Conserved strings in a compass model on a tetrahedron

Each site has a spin ½ with Pauli matrices X, Y, Z, and a string is a product of these. Find the lowest eigenvalue E₀, and the next, of
  (a) H = −2Z₁Z₂ − X₁X₃ + Y₁Y₄ − 2Y₂Y₃ + X₂X₄ − 2Z₃Z₄
  (b) H = −2X₁X₂ − 2Z₁Z₃ − 3Y₁Y₄ − 3Y₂Y₃ − 2Z₂Z₄ − 2X₃X₄
  (c) H = 2X₁X₂ + Y₁Y₃ + 2Z₁Z₄ + Z₂Z₃ + Y₂Y₄ + X₃X₄

Lower bounds are rounded down. Percentages come from the rounded numbers as printed.

(a) A sum Σ aP of mutually anticommuting strings squares to Σ a², so it is at least −√(Σ a²). Splitting the terms into such groups,
  −2Z₁Z₂ − X₁X₃ − 2Y₂Y₃ ≥ −√(4 + 1 + 4) = −3
  X₂X₄ − 2Z₃Z₄ + Y₁Y₄ ≥ −√(1 + 4 + 1) = −√6
and E₀ ≥ −3 − √6 ≥ −5.4495.

The independent strings q₁ = X₁X₂X₃X₄ and q₂ = Z₁Z₂Z₃Z₄ commute with each other and with every term, so each can be set to ±1. Since Z₃Z₄ = q₂·Z₁Z₂, X₂X₄ = q₁·X₁X₃, Y₂Y₃ = q₁q₂·Y₁Y₄,
  H = (−2 − 2q₂)Z₁Z₂ + (−1 + q₁)X₁X₃ + (1 − 2q₁q₂)Y₁Y₄.
Here Z₁Z₂, X₁X₃ and Y₁Y₄ anticommute. In a sector their sum is traceless, and gives a square root with either sign.

Each row is a sector. Its lowest level is the constant, if any, minus the length of each vector of coefficients.
q₁ q₂ | coefficients of Z₁Z₂, X₁X₃, Y₁Y₄ | lowest level
+ + | (−4, 0, −1) | −√17 ≈ −4.123
+ − | (0, 0, 3) | −3
− + | (−4, −2, 3) | −√29 ≈ −5.385
− − | (0, −2, −1) | −√5 ≈ −2.236

Each choice of the q's and of the roots' signs holds two states. So E₀ = −√29 ≈ −5.3852, with two states. The next level is −√17, and the gap is −√17 + √29 ≈ 1.2621. The first bound was 1.2% too low.

(b) Grouping the terms,
  −2X₁X₂ − 2Z₁Z₃ − 3Y₂Y₃ ≥ −√(4 + 4 + 9) = −√17
  −2X₃X₄ − 2Z₂Z₄ − 3Y₁Y₄ ≥ −√(4 + 4 + 9) = −√17
and E₀ ≥ −2√17 ≥ −8.2463.

Since X₃X₄ = q₁·X₁X₂, Z₂Z₄ = q₂·Z₁Z₃, Y₂Y₃ = q₁q₂·Y₁Y₄,
  H = (−2 − 2q₁)X₁X₂ + (−2 − 2q₂)Z₁Z₃ + (−3 − 3q₁q₂)Y₁Y₄.
Here X₁X₂, Z₁Z₃ and Y₁Y₄ anticommute. In a sector their sum is traceless, and gives a square root with either sign.

q₁ q₂ | coefficients of X₁X₂, Z₁Z₃, Y₁Y₄ | lowest level
+ + | (−4, −4, −6) | −2√17 ≈ −8.246
+ − | (−4, 0, 0) | −4
− + | (0, −4, 0) | −4
− − | (0, 0, −6) | −6

Each choice of the q's and of the roots' signs holds two states. So E₀ = −2√17 ≈ −8.2462, with two states. The next level is −6, and the gap is −6 + 2√17 ≈ 2.2462. The first bound was already exact.

(c) Grouping the terms,
  2X₁X₂ + Y₁Y₃ + 2Z₁Z₄ ≥ −√(4 + 1 + 4) = −3
  Z₂Z₃ + X₃X₄ + Y₂Y₄ ≥ −√(1 + 1 + 1) = −√3
and E₀ ≥ −3 − √3 ≥ −4.7321.

Since X₃X₄ = q₁·X₁X₂, Y₂Y₄ = q₁q₂·Y₁Y₃, Z₂Z₃ = q₂·Z₁Z₄,
  H = (2 + q₁)X₁X₂ + (1 + q₁q₂)Y₁Y₃ + (2 + q₂)Z₁Z₄.
Here X₁X₂, Y₁Y₃ and Z₁Z₄ anticommute. In a sector their sum is traceless, and gives a square root with either sign.

q₁ q₂ | coefficients of X₁X₂, Y₁Y₃, Z₁Z₄ | lowest level
+ + | (3, 2, 3) | −√22 ≈ −4.690
+ − | (3, 0, 1) | −√10 ≈ −3.162
− + | (1, 0, 3) | −√10 ≈ −3.162
− − | (1, 2, 1) | −√6 ≈ −2.449

Each choice of the q's and of the roots' signs holds two states. So E₀ = −√22 ≈ −4.6904, with two states. The next level is −√10, and the gap is −√10 + √22 ≈ 1.5281. The first bound was 0.89% too low.